A waveguide of width 3 with two bulges

x | 0 | 1 | 5 | 7 | 13 | 16 | 18 | 19 | 22 | 24 | 27
ceiling | 3 | 2 | 2 | 3 | 3 | 4 | 3 | 4 | 3 | 2 | 3
floor | 0 | 1 | 1 | 0 | 0 | −1 | 0 | −1 | 0 | 1 | 0

Two hard walls run straight between these heights, and level beyond them. Bound the eigenvalues λₙ of −∇² below the continuum.

Bounds are rounded outwards (lower ones down, upper ones up), and all levels with the potential V are rounded down. Gaps and percentages come from the printed numbers.

The continuum's edge is π²/9 = 1.096623. A cross-section of width w costs at least V = π²/w², so the lowest level of −f″ + Vf is a lower bound. Trial states f(x) times the local transverse ground state instead see W = V + (π²(a² + ab + b²)/3 + (a − b)²/4)/w², where a and b are the floor's and ceiling's slopes. So every level of −f″ + Wf is an upper bound (Born–Huang).

x | w | a, b | Ww²
0 to 1 | 3 to 1 | 1, −1 | 4π²/3 + 1 = 14.16
1 to 5 | 1 | 0, 0 | π² = 9.870
5 to 7 | 1 to 3 | −1/2, 1/2 | 13π²/12 + 1/4 = 10.94
7 to 13 | 3 | 0, 0 | π² = 9.870
13 to 16 | 3 to 5 | −1/3, 1/3 | 28π²/27 + 1/9 = 10.35
16 to 18 | 5 to 3 | 1/2, −1/2 | 13π²/12 + 1/4 = 10.94
18 to 19 | 3 to 5 | −1, 1 | 4π²/3 + 1 = 14.16
19 to 22 | 5 to 3 | 1/3, −1/3 | 28π²/27 + 1/9 = 10.35
22 to 24 | 3 to 1 | 1/2, −1/2 | 13π²/12 + 1/4 = 10.94
24 to 27 | 1 to 3 | −1/3, 1/3 | 28π²/27 + 1/9 = 10.35

At the energy edge − κ², the solution that decays on the left starts with f′/f = κ. By Sturm, a level lies lower exactly if f has a node or ends with f′/f < −κ. In unit steps, integrate with each step's least V at κ = 0.74, and with its largest W at κ = 0.42. The integration carries unrounded values.

to x | w there | least V | f′/f | largest W | f′/f
1 | 1 | 1.097 | 0.740 | 14.159 | 3.635
2 | 1 | 9.870 | 3.045 | 9.870 | 2.993
3 | 1 | 9.870 | 3.053 | 9.870 | 2.992
4 | 1 | 9.870 | 3.053 | 9.870 | 2.992
5 | 1 | 9.870 | 3.053 | 9.870 | 2.992
6 | 2 | 2.467 | 1.452 | 10.942 | 3.165
7 | 3 | 1.097 | 0.858 | 2.736 | 1.423
8 | 3 | 1.097 | 0.765 | 1.097 | 0.678
9 | 3 | 1.097 | 0.746 | 1.097 | 0.515
10 | 3 | 1.097 | 0.741 | 1.097 | 0.458
11 | 3 | 1.097 | 0.740 | 1.097 | 0.436
12 | 3 | 1.097 | 0.740 | 1.097 | 0.427
13 | 3 | 1.097 | 0.740 | 1.097 | 0.423
14 | 11/3 | 0.734 | 0.539 | 1.150 | 0.457
15 | 13/3 | 0.526 | 0.334 | 0.770 | 0.201
16 | 5 | 0.395 | 0.127 | 0.551 | −0.180
17 | 4 | 0.395 | −0.032 | 0.684 | −0.543
18 | 3 | 0.617 | 0.036 | 1.216 | −0.542
19 | 5 | 0.395 | −0.123 | 1.573 | −0.003
20 | 13/3 | 0.395 | −0.328 | 0.551 | −0.428
21 | 11/3 | 0.526 | −0.524 | 0.770 | −1.067
22 | 3 | 0.734 | −0.691 | 1.150 | −115.6
23 | 2 | 1.097 | −0.547 | 2.736 | node
24 | 1 | 2.467 | 1.035 | 10.942 | –
25 | 5/3 | 3.553 | 1.706 | 10.346 | –
26 | 7/3 | 1.813 | 1.174 | 3.725 | –
27 | 3 | 1.097 | 0.821 | 1.900 | –

The first ends above −0.74 with no node, so no level is below 0.5490. The second has a node, so λ₁ ≤ 0.9203. These and finer steps give these levels, where with V only the first is a bound:

step | levels with V | with W
1 | 0.5509, 0.8063 | 0.9180
1/4 | 0.6421, 0.8754 | 0.7861, 0.9958
1/32 | 0.6732, 0.9003 | 0.7511, 0.9613

Cutting off a lead 1.5 widths down with a Robin wall of coefficient κ leaves a tail that costs at least its threshold minus κ². So λₙ is at least the smaller of that and the cut region's n-th level, which finite elements bound by Lehmann–Goerisch. The same functions, with tails that decay at the rate κ, give upper bounds. Binding is the edge minus the upper bound.

n | κ | lower | upper | binding/edge | gap/binding
1 | 0.6121 | 0.721816 | 0.721820 | 34.2% | 0.0011%
2 | 0.3973 | 0.938735 | 0.938737 | 14.4% | 0.0013%

Neumann cuts at x = 0 and 27 leave level 3 at or above 1.216, so exactly two levels lie below the edge. Of the binding energies of the first two, in steps of 1/32, V gives 113% and 124%, and W gives 92% and 86%.